Order of two Bloch levels at X in a rectangular lattice with plane group pm

A particle in the infinite continuum has H = −∇² + V, with

V = 0.1 C₁ − 0.1 C₂ + 0.2 C₃
C₁ = cos x
C₂ = sin y
C₃ = cos x cos y

The coordinates are the phases bᵢ·r of the cell's reciprocal basis, so ∇² = ∂x² + 2∂y², with energies in units of ħ²b₁²/2m. Reciprocal vectors G = (h, j) have integer entries, and |G|² = h² + 2j².

At Bloch vector k = (1/2, 0), sector A is odd under (x, y) → (−x, y). Sector B is even under (−x, y). Bound their lowest levels, E_A and E_B, and Δ = E_B − E_A.

Bounds and percentage ranges are rounded outwards (lower limits down, upper ones up). Percentages and bounds on Δ come from the printed numbers.

Term by term V ≥ −(0.1×1 + 0.1×1 + 0.2×1) = −0.4, and subdividing the cell proves V ≥ v = −0.324.

Sector A has symmetrized waves of kinetic energy 0.25, 2.25, 2.25, …, of which nine are needed.

function | kinetic energy t | mean square
f₁ = sin(x/2) | 0.25 | 1/2
f₂ = sin(3x/2) | 2.25 | 1/2
f₃ = sin(x/2) sin y | 2.25 | 1/4
f₄ = sin(x/2) cos y | 2.25 | 1/4
f₅ = sin(3x/2) sin y | 4.25 | 1/4
f₆ = sin(3x/2) cos y | 4.25 | 1/4
f₇ = sin(x/2) sin 2y | 8.25 | 1/4
f₈ = sin(x/2) cos 2y | 8.25 | 1/4
f₉ = sin(3x/2) sin 2y | 10.25 | 1/4

C₁f₁ = −(1/2) f₁ + (1/2) f₂
C₂f₁ = f₃
C₃f₁ = −(1/2) f₄ + (1/2) f₆
Vf₁ = −0.05 f₁ + 0.05 f₂ − 0.1 f₃ − 0.1 f₄ + 0.1 f₆
C₁f₃ = −(1/2) f₃ + (1/2) f₅
C₂f₃ = (1/2) f₁ − (1/2) f₈
C₃f₃ = −(1/4) f₇ + (1/4) f₉
Vf₃ = −0.05 f₁ − 0.05 f₃ + 0.05 f₅ − 0.05 f₇ + 0.05 f₈ + 0.05 f₉

So f₁ has energy θ = 0.25 − 0.05 = 0.2, and squared couplings (after normalization) w₂ = 0.05² = 0.0025, w₃ = 0.1²/2 = 0.005, w₄ = 0.1²/2 = 0.005 and w₆ = 0.1²/2 = 0.005. Orthogonal to f₁ and f₃, H ≥ t + v ≥ 2.25 − 0.324 = 1.926. So E = 0.1918 is a lower bound if the Schur complement of H − E on f₁ and f₃ is nonnegative. Each other function lowers that by at most the product of its couplings over t + v − E, which leaves 1/2 × [[a, b], [b, c]], with
a = 0.0082 − 0.0075/1.7342 − 0.005/3.7342 ≥ 0.00253
c = 1.0041 − 0.00125/3.7342 − 0.0025/7.7342 − 0.00125/9.7342 ≥ 1.00331
b = −0.05
As a > 0 and ac ≥ b², E_A ≥ 0.1918. From above, f₁ + u f₃ has energy (0.2 − 0.1 u + 1.1 u²)/(1 + 0.5 u²), and u = 0.05 gives E_A ≤ 0.1976.

Sector B starts at t = 0.25, 2.25, 2.25, …, of which eight are needed.

function | t | mean square
g₁ = cos(x/2) | 0.25 | 1/2
g₂ = cos(3x/2) | 2.25 | 1/2
g₃ = cos(x/2) cos y | 2.25 | 1/4
g₄ = cos(x/2) sin y | 2.25 | 1/4
g₅ = cos(3x/2) cos y | 4.25 | 1/4
g₆ = cos(x/2) cos 2y | 8.25 | 1/4
g₇ = cos(x/2) sin 2y | 8.25 | 1/4
g₈ = cos(3x/2) cos 2y | 10.25 | 1/4

C₁g₁ = (1/2) g₁ + (1/2) g₂
C₂g₁ = g₄
C₃g₁ = (1/2) g₃ + (1/2) g₅
Vg₁ = 0.05 g₁ + 0.05 g₂ + 0.1 g₃ − 0.1 g₄ + 0.1 g₅
C₁g₃ = (1/2) g₃ + (1/2) g₅
C₂g₃ = (1/2) g₇
C₃g₃ = (1/4) g₁ + (1/4) g₂ + (1/4) g₆ + (1/4) g₈
Vg₃ = 0.05 g₁ + 0.05 g₂ + 0.05 g₃ + 0.05 g₅ + 0.05 g₆ − 0.05 g₇ + 0.05 g₈

Here θ = 0.25 + 0.05 = 0.3, and w₂ = 0.05² = 0.0025, w₃ = 0.1²/2 = 0.005, w₄ = 0.1²/2 = 0.005 and w₅ = 0.1²/2 = 0.005. Keeping g₁ and g₃, with E = 0.2917 below 2.25 − 0.324:
a = 0.0083 − 0.0075/1.6343 − 0.005/3.6343 ≥ 0.00233
c = 1.00415 − 0.0025/1.6343 − 0.00125/3.6343 − 0.0025/7.6343 − 0.00125/9.6343 ≥ 1.00181
|b| = |0.05 − 0.0025/1.6343 − 0.0025/3.6343| ≤ 0.04779
As a > 0 and ac ≥ b², E_B ≥ 0.2917. From above, g₁ + u g₃ has energy (0.3 + 0.1 u + 1.15 u²)/(1 + 0.5 u²), and u = −0.05 gives E_B ≤ 0.2976.

So far 0.0941 ≤ Δ ≤ 0.1058, which already puts A lower. Now let P project on a sector's n functions of least kinetic energy, listed above or not. Ritz's upper bound ignores the rest. Schur's lower bound keeps the couplings to them, but lowers V to −0.324 among them. Aronszajn's lowers W = V + 0.324 ≥ 0 to WP(PWP)⁻¹PW, and also bounds the second level, which Temple's inequality needs.

sector | n | Ritz (upper) | Schur | Aronszajn | Temple | (upper − best lower)/splitting | time
A | 1 | 0.2000 | 0.1914 | 0.1917 | 0.1898 | 8.3% | 3 ms
A | 4 | 0.1937 | 0.1922 | 0.1922 | 0.1909 | 1.5% | 4 ms
A | 11 | 0.1923751 | 0.1923739 | 0.1923739 | 0.1923693 | 0.0012% | 3 ms
B | 1 | 0.3000 | 0.2909 | 0.2911 | 0.2892 | 8.9% | 3 ms
B | 4 | 0.2939 | 0.2925 | 0.2925 | 0.2913 | 1.4% | 3 ms
B | 11 | 0.2926541 | 0.2926529 | 0.2926529 | 0.2926485 | 0.0012% | 4 ms

Hence 0.1002778 ≤ Δ ≤ 0.1002802, and A is lower. Among all the levels at this k (uncertified), E_A is band 1 and E_B is band 2.

First-order perturbation theory gives Δ = 0.1. Second order gives 0.2 − 0.0125/2 − 0.005/4 ≈ 0.19250 for A, which is provably too high, by 0.12% to 0.13% of |Δ|. For B it gives 0.3 − 0.0125/2 − 0.005/4 ≈ 0.29250, which is provably too low, by about 0.15% of |Δ|.

Against E_A ≈ 0.192374 (from a more precise calculation), at n = 4 the Ritz value, 0.193675, is 0.001301 too high and the Schur bound, 0.192263, is 0.000111 too low. The omitted part of the state has mean kinetic energy 4.3 and mean potential −0.01 (uncertified), where the bound assumes −0.324. Giving every omitted function the least of their kinetic energies, 4.25, makes the Schur bound 0.192259, which changes its error by under 5%. Using the floor −0.4 instead makes the Schur bound 0.192234, which multiplies its error by 1.3.